Is the ground state in a magnetic field rotationally symmetric?

(a) A particle in the plane has H = −∇² − BL + B²r²/4 + v, with L its angular momentum, B = 2 and v = r²/2 + 4/r⁴. Let E(m) be its lowest energy with L = m. Without a field the ground state has m = 0. Prove or refute that it still has.
(b) As in (a), with v = r²/2 + 8/r⁴.

Bounds are rounded outwards (lower ones down, upper ones up). Differences and percentages come from the rounded numbers as printed.

(a) For ψ = rᵐe^(imθ)f(r) with m ≥ 0, f is a radial function in 2m + 2 dimensions with V = v + B²r²/4 − mB, and E(−m) = E(m) + 2mB.

For m = 3, V = 3r²/2 − 6 + 4/r⁴. Take f = φ = r^(3/2) e^(−3r²/4), so that f′/φ = 3/(2r) − 3r/2. Averaging over the normalized φ², ⟨rⁿ⁺²⟩/⟨rⁿ⟩ = (n + 11)/3, so ⟨1/r⁴⟩ = 1/7, ⟨1/r²⟩ = 1/3 and ⟨r²⟩ = 11/3. Then
  kinetic = ⟨9r²/4 − 9/2 + 9/(4r²)⟩ = 33/4 − 9/2 + 3/4 = 9/2
  potential = ⟨3r²/2 − 6 + 4/r⁴⟩ = 11/2 − 6 + 4/7 = 1/14
and E(3) ≤ 9/2 + 1/14 = 32/7 < 4.58.

For m = 0, V = 3r²/2 + 4/r⁴. For real W(r), integrating ‖ψ′ + Wψ‖² by parts gives H = A†A + U, with A = d/dr + W and U = V + div W − W², where div W = W′ + W/r (it is enough to treat ψ that vanish near r = 0). As A†A ≥ 0, E(0) ≥ inf U, and a number lies under U if the difference can be written with no negative term. With W = b + a/r, U = 3r²/2 − b² + (b − 2ab)/r − a²/r² + 4/r⁴, and inf U is largest near a = −5.56 and b = 3.96. For W = 15/4 − 21/(4r),
  div W = 15/(4r) and W² = 225/16 − 315/(8r) + 441/(16r²)
  U = 3r²/2 − 225/16 + 345/(8r) − 441/(16r²) + 4/r⁴
  r⁴(U − 13/2) = 3r⁶/2 − 329r⁴/16 + 345r³/8 − 441r²/16 + 4 = (r − 8/5)²[r(r − 3/4)²(3r/2 + 141/20) + (551/800)(r − 3/2)² + 13r/8000 + 41/3200] + 107r²/1000 + 417r/3125 ≥ 0
so E(0) ≥ 13/2 = 6.5.

So the claim is false. Uncertified, the levels for m = 0 to 5 are 6.938, 5.409, 4.701, 4.545, 4.689 and 4.979. The proved E(0) − E(3) ≥ 6.5 − 4.58 = 1.92 is 80% of the numerical difference.

(b) For m = 4, V = 3r²/2 − 8 + 8/r⁴. Take f = φ = r^(3/2) e^(−3r²/4), so that f′/φ = 3/(2r) − 3r/2. Averaging over the normalized φ², ⟨rⁿ⁺²⟩/⟨rⁿ⟩ = (n + 13)/3, so ⟨1/r⁴⟩ = 1/11, ⟨1/r²⟩ = 3/11 and ⟨r²⟩ = 13/3. Then
  kinetic = ⟨9r²/4 − 9/2 + 9/(4r²)⟩ = 39/4 − 9/2 + 27/44 = 129/22
  potential = ⟨3r²/2 − 8 + 8/r⁴⟩ = 13/2 − 8 + 8/11 = −17/22
and E(4) ≤ 129/22 − 17/22 = 56/11 < 5.10.

For m = 0, V = 3r²/2 + 8/r⁴. With W = ar, U = (3/2 − a²)r² + 2a + 8/r⁴, and inf U is largest near a = 0.435. For W = r/2,
  div W = 1 and W² = r²/4
  U = 5r²/4 + 1 + 8/r⁴
  r⁴(U − 43/8) = 5r⁶/4 − 35r⁴/8 + 8 = (r² − 7/3)²(5r²/4 + 35/24) + 13/216 ≥ 0
so E(0) ≥ 43/8 > 5.37.

So the claim is false. Uncertified, the levels for m = 0 to 5 are 7.960, 6.349, 5.445, 5.078, 5.056 and 5.234. The proved E(0) − E(4) ≥ 5.37 − 5.1 = 0.27 is 9.3% of the numerical difference.